Lower bounds from smaller clusters, for charges (+1, −2, +2, −1) of masses (10, 10, 1, 1) in a plane

Four point charges move in a continuous plane, with H = Σ pᵢ²/2mᵢ + Σᵢ<ⱼ qᵢqⱼ/rᵢⱼ and ħ = 1. Particles 1 to 4 have charges +1, −2, +2, −1 and masses 10, 10, 1, 1. E is the bottom of the spectrum, at zero total momentum. Labels such as 12 name groups of particles. Bound E by splitting H.

Bounds are rounded outwards (lower ones down, upper ones up). Gaps, and percentages of them, come from the printed numbers.

If H is split into pieces, E is at least the sum of their ground energies. An attraction −g/r with kinetic energy νk²/2, where the momentum k is conjugate to the separation, has the ground energy −2g²/ν. An isolated pair has ν = 1/mᵢ + 1/mⱼ:
attracting pairs | g | ν | energy alone
12 | 2 | 0.2 | −40
14 | 1 | 1.1 | −20/11
23 | 4 | 1.1 | −29.09
34 | 2 | 2 | −4

Drop the repulsions (13, 24) and divide each particle's kinetic energy equally among its attractions. Rounded down, the pairs get ν₁₂ = 0.1; ν₁₄ = ν₂₃ = 0.55; ν₃₄ = 1, so E ≥ −2[4/0.1 + 1/0.55 + 16/0.55 + 4/1] ≥ −149.82. Better, particle 1 gives all to 12; 2 gives all to 12; 3 gives all to 23; 4 gives 0.33 to 14 and 0.67 to 34. Then ν₁₂ = 0.2; ν₁₄ = 0.33; ν₂₃ = 1; ν₃₄ = 0.67, and E ≥ −2[4/0.2 + 1/0.33 + 16/1 + 4/0.67] ≥ −90.01.

At zero total momentum p₁ can be eliminated, and any combination Σcₙpₙ with cⱼ − cᵢ = 1 (and c₁ = 0) is conjugate to the separation of i and j. A semidefinite program picks
k₁₂ = p₂ + 0.707p₃ + 0.516p₄, ν₁₂ = 0.1976
k₁₄ = 0.025p₂ + 0.082p₃ + p₄, ν₁₄ = 0.444
k₂₃ = −0.043p₂ + 0.957p₃ + 0.166p₄, ν₂₃ = 1.032
k₃₄ = −0.008p₂ − 0.231p₃ + 0.769p₄, ν₃₄ = 0.971
To three decimals, Σνk² is 0.2p₂² + 1.099p₃² + 1.099p₄² + 0.2p₂·p₃ + 0.199p₂·p₄ + 0.2p₃·p₄, and twice the kinetic energy is 0.2p₂² + 1.1p₃² + 1.1p₄² + 0.2p₂·p₃ + 0.2p₂·p₄ + 0.2p₃·p₄. Unrounded, the latter minus the former is positive semidefinite. So E ≥ −2[4/0.1976 + 1/0.444 + 16/1.032 + 4/0.971] ≥ −84.24.

A triple can also keep part of a repulsion. Each takes a positive part of the kinetic form, which fixes its three ν (rounded here, with their shares of the isolated values; the rest of each is spent in triples that lack that pair). Its energy is at least inf (hφ)/φ for its Hamiltonian h and any φ > 0 (Barta). Here log φ is a polynomial of 255 terms in compactified distances, and Bernstein expansions verify the infimum. With optimized shares:
124: potential −0.4/r₁₂ − 1/r₁₄ + 0.92/r₂₄, with ν₁₂ = 0.04096 (20%), ν₁₄ = 0.25922 (24%), ν₂₄ = 0.18534 (17%). Its pair 12 alone would have −7.813, and the triple is above −8.055.
123: potential −1.6/r₁₂ − 3.36/r₂₃ + 2/r₁₃, with ν₁₂ = 0.1590 (80%), ν₂₃ = 0.8326 (76%), ν₁₃ = 0.7944 (72%). Its pair 12 alone would have −32.20, and the triple is above −38.709.
234: potential −0.64/r₂₃ − 2/r₃₄ + 1.08/r₂₄, with ν₂₃ = 0.2663 (24%), ν₃₄ = 1.5516 (78%), ν₂₄ = 0.7148 (65%). Its pair 34 alone would have −5.156, and the triple is above −5.231.
No attraction goes to 134. So E ≥ −8.055 − 38.709 − 5.231 ≥ −52.00.

From above, 200 correlated Gaussians give E ≤ −50.94, in ball arithmetic. Relative to that energy:
pieces | E ≥ | gap | seconds
pairs, equal shares | −149.82 | 194% | –
pairs, tuned shares | −90.01 | 77% | –
pairs, mixed momenta | −84.24 | 65% | 0.03
triples | −52.00 | 2.1% | 160
Thus −52.00 ≤ E ≤ −50.94, from the row for triples. Triples close 97% of the gap that pairs leave.

The rest is uncertified. The triples' own trial energies add up to −51.60, so up to about 38% of their gap comes from bounding them, and the rest from the splitting. With the repulsions dropped, the best triples would give about −82.9. In the Gaussian state the repulsion is 15.3 (13) and 5.52 (24), or 63% of the pairs' gap of 33.30. Each triple's mean in that state exceeds its bound. The last column is the loss, relative to |E|, of the best splitting without that triple and its copies.
triple | mean | excess, over all copies | loss without it
124 | −7.755 | 0.300 | 2.8%
123 | −38.319 | 0.390 | 37%
234 | −4.875 | 0.356 | 7.6%

The relaxations' optimal ⟨1/r⟩, beside the Gaussian state's:
pairs | coupling | pairs' optimum | triples' optimum | Gaussians
12 | −2 | 40.5 | 38 | 38.5
13 | +2 | dropped | 7.5 | 7.65
14 | −1 | 9.01 | 3.4 | 2.82
23 | −4 | 15.5 | 9.2 | 9.10
24 | +2 | dropped | 2.9 | 2.76
34 | −2 | 8.24 | 3.8 | 3.23